Ground-state bootstrap of two coupled Kerr oscillators with three-photon driving

Bosonic modes a and b have, with no cut-off on the number of quanta,
  H = a†²a² + 2a†a − 0.25(a†³ + a³) + b†²b² + 2b†b − 0.25(b†³ + b³) + a†b†ab + 0.25(a†b† + ab).
Bound its lowest eigenvalue E₀ on both sides.

Bounds, including derived ones, are rounded outwards (lower ones down, upper ones up). Widths and growth factors come from the printed numbers.

H conserves a†a − b†b modulo 3. Means are taken in a ground state, averaged over all phase rotations that fix H, (a, b) → (b, a) and complex conjugation, so they are real. The equations of motion are
  [a, H] = 2a†a² + b†ab − 0.75a†² + 2a + 0.25b†
  [b, H] = a†ab + 2b†b² − 0.75b†² + 0.25a† + 2b
Stationarity, ⟨[O, H]⟩ = 0, gives
  O = ab: 3⟨a†a²b⟩ + 3⟨b†ab²⟩ − 0.75⟨b†a²⟩ − 0.75⟨b†²a⟩ + 0.25⟨a†a⟩ + 5⟨ab⟩ + 0.25⟨b†b⟩ + 0.25 = 0
  O = a³: 6⟨a†a⁴⟩ + 3⟨b†a³b⟩ − 2.25⟨a†²a²⟩ + 12⟨a³⟩ + 0.75⟨b†a²⟩ − 4.5⟨a†a⟩ − 1.5 = 0
  O = b³: 3⟨a†ab³⟩ + 6⟨b†b⁴⟩ − 2.25⟨b†²b²⟩ + 0.75⟨b†²a⟩ + 12⟨b³⟩ − 4.5⟨b†b⟩ − 1.5 = 0
No operator lowers the ground energy, so ⟨O†[H, O]⟩ ≥ 0:
  O = a: −2⟨a†²a²⟩ − ⟨a†b†ab⟩ + 0.75⟨a³⟩ − 2⟨a†a⟩ − 0.25⟨ab⟩ ≥ 0
  O = a†: 2⟨a†²a²⟩ + ⟨a†b†ab⟩ − 0.75⟨a³⟩ + 6⟨a†a⟩ + 0.25⟨ab⟩ + ⟨b†b⟩ + 2 ≥ 0
  O = a†a: 2.25⟨a³⟩ − 0.25⟨ab⟩ ≥ 0
  O = a†b: ⟨a†²b†a²b⟩ − ⟨a†b†²ab²⟩ − 0.75⟨b†a³b⟩ + 0.75⟨a†ab³⟩ − 0.25⟨a†a²b⟩ + 2⟨a†b†ab⟩ + 0.25⟨b†ab²⟩ − ⟨b†²b²⟩ + 0.75⟨b³⟩ − 0.5⟨ab⟩ ≥ 0

For a short certificate, H equals −0.078 + Σ v†Gv, where the positive pivots of G's Gaussian elimination show that it is a sum of squares:
  v = (ab, 1), G = [1, 0.05218; 0.05218, 0.003788], pivots ≈ 1.0, 0.0011
    v†Gv = a†b†ab + 0.05218(a†b† + ab) + 0.003788
  v = (a², b†², b, a†), G = [0.992227, 0, 0.006279, −0.1274; 0, 0.007773, −0.1226, −0.0063; 0.006279, −0.1226, 1.947348, 0.09891; −0.1274, −0.0063, 0.09891, 0.02156], pivots ≈ 0.99, 0.0078, 0.014, 8.7×10⁻⁵
    v†Gv = 0.992227a†²a² + 0.007773b†²b² − 0.1274(a†³ + a³) + 0.006279(a†²b + b†a²) − 0.0063(a†b² + b†²a) − 0.1226(b†³ + b³) + 0.02156a†a + 0.09891(a†b† + ab) + 1.97844b†b + 0.037106
  v = (b², a†², a, b†), G = [0.992227, 0, 0.0063, −0.1274; 0, 0.007773, −0.1226, −0.006279; 0.0063, −0.1226, 1.947348, 0.09891; −0.1274, −0.006279, 0.09891, 0.02156], pivots ≈ 0.99, 0.0078, 0.014, 9.6×10⁻⁵
    v†Gv = 0.007773a†²a² + 0.992227b†²b² − 0.1226(a†³ + a³) − 0.006279(a†²b + b†a²) + 0.0063(a†b² + b†²a) − 0.1274(b†³ + b³) + 1.97844a†a + 0.09891(a†b† + ab) + 0.02156b†b + 0.037106
So E₀ ≥ −0.078.

By themselves, squares O†O with O above degree 2 add nothing, since their leading terms can't cancel. They count in the rows that impose both ⟨O†O⟩ ≥ 0 and ⟨O†[H, O]⟩ ≥ 0. The table has the least and greatest ⟨H⟩ that the constraints allow, for all O up to a degree, from exactly checked semidefinite duals. The width between them is relative to 0.0761, the best upper bound's gain over the best coherent state, whose energy is about 0.

constraints | free moments | lower | upper | width | seconds
squares only | 8 | −0.07648 | none | — | 0.03
both, degree 2 | 12 | −0.07648 | −0.0485 | 0.37 | 0.09
both, degree 3 | 29 | −0.076166 | −0.0740 | 0.028 | 0.2
both, degree 4 | 52 | −0.0761071351 | −0.0761071305 | 6.0×10⁻⁸ | 1

A trial state with 30 oscillator states a mode gives E₀ ≤ −0.0761071338. With constraints left out at degree 3, each bound's distance from the opposite end of the best interval, [−0.0761071351, −0.0761071338], grows by the factor in brackets:

restriction | lower | upper
O above degree 2 only annihilates | −0.07648 (×6.3) | −0.0723 (×1.8)
O above degree 2 has at most one creation operator | −0.07639 (×4.8) | −0.0724 (×1.8)
no O above degree 2 mixes modes | −0.07647 (×6.2) | −0.0611 (×7.1)
⟨O†[H, O]⟩ ≥ 0 only to degree 2, stationarity kept | −0.07625 (×2.4) | −0.0726 (×1.7)
⟨O†O⟩ only to degree 2 | −0.07648 (×6.3) | −0.0517 (×12)

With ⟨H⟩ at most the trial state's energy, the constraints bound other means, beside uncertified values.

mean of | certified at degree 3 | an optimum with squares only
a†a | [0.01068, 0.01076] | 0.011
a†²a² | [0.01642, 0.01654] | 0.017
a†b† + ab | [−0.10306, −0.10296] | −0.10
a†b†ab | [0.002712, 0.002779] | 0.0027

The vacuum gives E₀ ≤ 0. On the Fock states |0, 0⟩, |0, 3⟩, |1, 1⟩, |3, 0⟩,
  H = [0, −0.25√6, 0.25, −0.25√6; −0.25√6, 12, 0, 0; 0.25, 0, 5, 0; −0.25√6, 0, 0, 12],
and the vector (1, 0.05, −0.05, 0.05) gives E₀ ≤ −0.0744. The covariance of a†a and b†b is positive, in [0.002596, 0.002665].